Band bottom of a hexagonal array of quantum dots with space group P3₂

A particle in the infinite continuum has H = −∇²/(4π²) + V. The cell is spanned by two unit vectors 120° apart and a perpendicular one of length 1.6. With centres in fractional coordinates, V = −0.6 in balls of radius 0.26 centred at (0.15, 0.8, 0.15), (0.2, 0.35, 49/60) and (0.65, 0.85, 29/60); and V = 0 elsewhere. Bound its least energy E₀.

Bounds are rounded outwards (lower ones down, upper ones up), and each term in a sum's upper bound is rounded up. Percentage widths come from the printed numbers.

The balls fill f = 3×(4π/3)×0.26³/(1.6×√3/2) ≈ 0.1594 of the cell. So ⟨V⟩ ≈ −0.09564, its variance is σ² ≈ 0.04824, and −0.6 ≤ E₀ ≤ −0.0956. Wave vectors are listed in the reciprocal basis, so exp(2πi G·r) is periodic for integers G = (h, j, l), and |G|² = (4/3)[h² + hj + j² + (75/256)l²]. The ground state is periodic, and every wave but the constant has kinetic energy t = |G|² ≥ 0.390625. Temple's bound fails, since 0.390625 − 0.6 doesn't exceed ⟨V⟩. Capping all those t at 0.390625 lowers H to 0.390625 + V minus 0.390625 times the projector on the constant. So E is a lower bound if 0.390625 + V − E is positive, with harmonic mean at least 0.390625. At E = −0.3246 that mean is 1/(0.1594/0.115225 + 0.8406/0.715225) ≈ 0.39083.

The Fourier coefficients are V(G) = V f F S, where F = 3(sin x − x cos x)/x³ at x = 2π|G| × radius, and S is the mean of exp(−2πi G·r) over the centres. Let w sum |V(G)|² over a set of equivalent G, so that by Parseval the w total σ². Among the first shells, it vanishes for (0, 0, 1) and (0, 0, 2). Off the constant, H ≥ t − 0.6, so by the Schur complement any E below −0.209375 with Σ w/(t − 0.6 − E) ≤ ⟨V⟩ − E is a lower bound. Try E = −0.2094, with F and w calculated from unrounded values:

G | count | t | x | F | S | w | w/(t − 0.3906) ≤
(1, 0, 0) | 6 | 4/3 | 1.89 | 0.687 | 0.103 − 0.317i | 0.002874 | 0.00305
(1, 0, 1) | 6 | 331/192 | 2.14 | 0.609 | 0.452 − 0.600i | 0.011482 | 0.00862
(0, 1, 1) | 6 | 331/192 | 2.14 | 0.609 | 0.317 − 0.474i | 0.006634 | 0.00498
(1, 0, 2) | 6 | 139/48 | 2.78 | 0.412 | −0.398 + 0.409i | 0.003039 | 0.00122
(0, 1, 2) | 6 | 139/48 | 2.78 | 0.412 | 0.737 + 0.143i | 0.0052605 | 0.00210
(0, 0, 3) | 2 | 225/64 | 3.06 | 0.327 | −0.951 − 0.309i | 0.00196 | 0.00063

The remaining 0.0170, or 35% of σ², has t ≥ 4 and adds at most 0.00471. The total, 0.02531, is under ⟨V⟩ − E ≥ 0.11376, so E₀ ≥ −0.2094, which beats −0.3246.

In real space, cut out a ball of radius 0.357 around each dot, with a free (Neumann) wall, which can only lower the energy. These don't overlap, and H ≥ 0 between them. At E = −0.2474 the radial solution sin(qr)/r has q ≈ 3.731, no node, and u′/u ≈ −1.290 at r = 0.26. The outer solution, with decay rate 3.1252 and no slope at the wall, has the lower value −1.291 there. Joined, they make a positive u with Hu ≥ Eu, so E₀ ≥ −0.2474, which is no better than −0.2094.

Now keep all waves below t = Λ, and write [g] for a function's matrix in them. Schur's bound subtracts ([V²] − [V]²)/(Λ − 0.6 − E) from [V]. Capping the kinetic energy at Λ replaces [V] by [1/(Λ + V − E)]⁻¹ − Λ + E, since a positive g is at least [1/g]⁻¹. Either way, E is a lower bound if t plus that matrix has no eigenvalue below E.

waves | Λ | Ritz (upper) | Schur | capped | width/(⟨V⟩ − E₀) | time
1 | 0.391 | −0.09 | −0.38 | −0.33 | 1169% | 3 ms
23 | 2.90 | −0.109 | −0.124 | −0.123 | 68% | 4 ms
43 | 4.39 | −0.1141 | −0.1198 | −0.1193 | 25% | 6 ms
135 | 8.85 | −0.1157 | −0.1174 | −0.1174 | 8.3% | 40 ms
391 | 52/3 | −0.11608 | −0.11667 | −0.11666 | 2.8% | 0.7 s
989 | 31.1 | −0.11617 | −0.11643 | −0.11643 | 1.3% | 8.7 s

So −0.11643 ≤ E₀ ≤ −0.11617. The table's percentages take ⟨V⟩ − E₀ as 0.02053. From 135 waves on, the width falls about as Λ^−1.5. The Ritz state has kinetic energy 0.024, and 23% of its weight in the balls, which fill 16%.

Second-order perturbation theory has Σw/t ≈ 0.00216 + 0.00666 + 0.00385 + 0.00105 + 0.00182 + 0.00056, plus at most 0.00425. Its energy, in [−0.1160, −0.1117], is provably too high.

At other strengths:

V scaled by | ⟨V⟩ | capped, one wave | E₀ from 391 waves
−1 | 0.0956 | 0.0392 | [0.08018, 0.08056]
0.25 | −0.0239 | −0.0341 | [−0.02508, −0.02504]
1 | −0.0956 | −0.3246 | [−0.11666, −0.11608]
4 | −0.3826 | −2.0812 | [−0.866, −0.851]